24 free fermions in a polyomino of 13 squares

· · A B · ·
C D E F G H
I J K L M ·

A to M are unit squares. Spinless fermions fill the lowest 24 levels λₙ of the continuum −∇² in their union, which has hard walls. Bound each level and the total energy. Which level is sin πx sin πy?

Bounds are rounded outwards (lower ones down, upper ones up). Gaps and percentages come from the printed bounds.

With area 13, the Li–Yau bound on the sum is 2π×24²/13 ≥ 278.3. Cutting the region into rectangles, and freeing each side that isn't entirely wall, lowers every level. A rectangle's levels are π² times the sum of (half-waves/length)² along x and y:

piece | size | hard on | levels/π²
AB | 2×1 | left, right, top | (1/2)² + (1/2)² = 1/2; 1 + (1/2)² = 5/4; (1/2)² + (3/2)² = 5/2; (3/2)² + (1/2)² = 5/2; too high: 1 + (3/2)² = 13/4
CDIJ | 2×2 | left, bottom, top | (1/4)² + (1/2)² = 5/16; (3/4)² + (1/2)² = 13/16; (1/4)² + 1 = 17/16; (3/4)² + 1 = 25/16; (5/4)² + (1/2)² = 29/16; (1/4)² + (3/2)² = 37/16; too high: (5/4)² + 1 = 41/16
EFGKLM | 3×2 | bottom | 0 + (1/4)² = 1/16; (1/3)² + (1/4)² = 25/144; (2/3)² + (1/4)² = 73/144; 0 + (3/4)² = 9/16; (1/3)² + (3/4)² = 97/144; (2/3)² + (3/4)² = 145/144; 1 + (1/4)² = 17/16; 0 + (5/4)² = 25/16; 1 + (3/4)² = 25/16; (1/3)² + (5/4)² = 241/144; (4/3)² + (1/4)² = 265/144; (2/3)² + (5/4)² = 289/144; (4/3)² + (3/4)² = 337/144; too high: 1 + (5/4)² = 41/16
H | 1×1 | right, bottom, top | (1/2)² + 1 = 5/4; too high: (3/2)² + 1 = 13/4

Hard partitions raise every level:

piece | size | levels/π²
AB | 2×1 | (1/2)² + 1 = 5/4; 1 + 1 = 2; (3/2)² + 1 = 13/4; too high: (1/2)² + 2² = 17/4
CDEFGIJKLM | 5×2 | (1/5)² + (1/2)² = 29/100; (2/5)² + (1/2)² = 41/100; (3/5)² + (1/2)² = 61/100; (4/5)² + (1/2)² = 89/100; (1/5)² + 1 = 26/25; (2/5)² + 1 = 29/25; 1 + (1/2)² = 5/4; (3/5)² + 1 = 34/25; (4/5)² + 1 = 41/25; (6/5)² + (1/2)² = 169/100; 1 + 1 = 2; (7/5)² + (1/2)² = 221/100; (1/5)² + (3/2)² = 229/100; (2/5)² + (3/2)² = 241/100; (6/5)² + 1 = 61/25; (3/5)² + (3/2)² = 261/100; (8/5)² + (1/2)² = 281/100; (4/5)² + (3/2)² = 289/100; (7/5)² + 1 = 74/25; 1 + (3/2)² = 13/4; too high: (9/5)² + (1/2)² = 349/100
H | 1×1 | 1 + 1 = 2; too high: 1 + 2² = 5

Crouzeix–Raviart levels μₙ on triangles of diameter at most h give 1/λₙ ≤ 1/μₙ + (0.1893h)² (Liu). This proves λ₂₆ ≥ 31.3, which lets the Lehmann–Goerisch method turn 25 piecewise polynomial Ritz functions into lower bounds. Level by level, there are four lower bounds and two upper ones:

n | ≥ cut | ≥ enclosing 6×3 box | ≥ Liu | ≥ Lehmann | ≤ Ritz | ≤ partitioned
1 | 0.61 | 1.37 | 2.18 | 2.19511 | 2.19512 | 2.87
2 | 1.71 | 2.19 | 3.76 | 3.77137 | 3.77138 | 4.05
3 | 3.08 | 3.56 | 5.26 | 5.28609 | 5.28610 | 6.03
4 | 4.93 | 4.66 | 6.26 | 6.28139 | 6.28141 | 8.79
5 | 5.00 | 5.48 | 8.29 | 8.34430 | 8.34432 | 10.27
6 | 5.55 | 5.48 | 10.16 | 10.23567 | 10.23570 | 11.45
7 | 6.64 | 6.85 | 10.71 | 10.77754 | 10.77756 | 12.34
8 | 8.01 | 7.95 | 11.04 | 11.11662 | 11.11664 | 12.34
9 | 9.93 | 8.77 | 12.36 | 12.42712 | 12.42713 | 13.43
10 | 10.48 | 10.14 | 13.77 | 13.85919 | 13.85921 | 16.19
11 | 10.48 | 10.96 | 15.14 | 15.24306 | 15.24309 | 16.68
12 | 12.33 | 10.96 | 15.78 | 15.89326 | 15.89329 | 19.74
13 | 12.33 | 11.24 | 16.97 | 17.08536 | 17.08539 | 19.74
14 | 15.42 | 12.33 | 19.04 | 19.23453 | 19.23458 | 19.74
15 | 15.42 | 14.25 | 19.60 | 19.73920 | 19.73921 | 21.82
16 | 15.42 | 14.25 | 21.03 | 21.23875 | 21.23882 | 22.61
17 | 16.51 | 14.53 | 22.30 | 22.53673 | 22.53686 | 23.79
18 | 17.88 | 16.72 | 22.70 | 22.96373 | 22.96385 | 24.09
19 | 18.16 | 17.82 | 24.12 | 24.37788 | 24.37808 | 25.76
20 | 19.80 | 17.82 | 25.38 | 25.67801 | 25.67834 | 27.74
21 | 22.82 | 18.64 | 26.18 | 26.49570 | 26.49616 | 28.53
22 | 23.09 | 18.64 | 27.38 | 27.70368 | 27.70443 | 29.22
23 | 24.67 | 19.73 | 28.42 | 28.75430 | 28.75567 | 32.08
24 | 24.67 | 20.01 | 29.01 | 29.35395 | 29.35582 | 32.08

Below, bracketing sums the cut and partitioned columns, and the finer Liu row and the last row sum theirs. The other rows are separate runs. Rows with a polynomial degree use Lehmann–Goerisch and Ritz, on meshes that are plain or graded towards the re-entrant corners. Liu's totals are compared with the last upper bound.

method | size | total ≥ | total ≤ | gap/upper | time
bracketing | 4 and 3 pieces | 304 | 442 | 31% | –
Liu, h = 0.35 | 588 edges | 351.6 | – | 12% | 0.1 s
Liu, h = 0.088 | 9840 edges | 396.8 | – | 0.95% | 2.1 s
degree 2 | 173 functions | no bound, as Ritz value 25 is 32.41 | 417.8 | – | 10 ms
degree 3 | 415 functions | 392.6 | 401.7 | 2.3% | 40 ms
degree 3, graded | 721 functions | 395.2 | 401.3 | 1.5% | 60 ms
degree 5, graded | 2951 functions | 400.5925 | 400.5982 | 0.0014% | 0.3 s

The function sin πx sin πy vanishes on every grid line, so 2π² = 19.739… is an exact level. Only the enclosure of λ₁₅ contains it, so it is that level, and simple. It has 13 nodal domains, where Courant's theorem allows 15.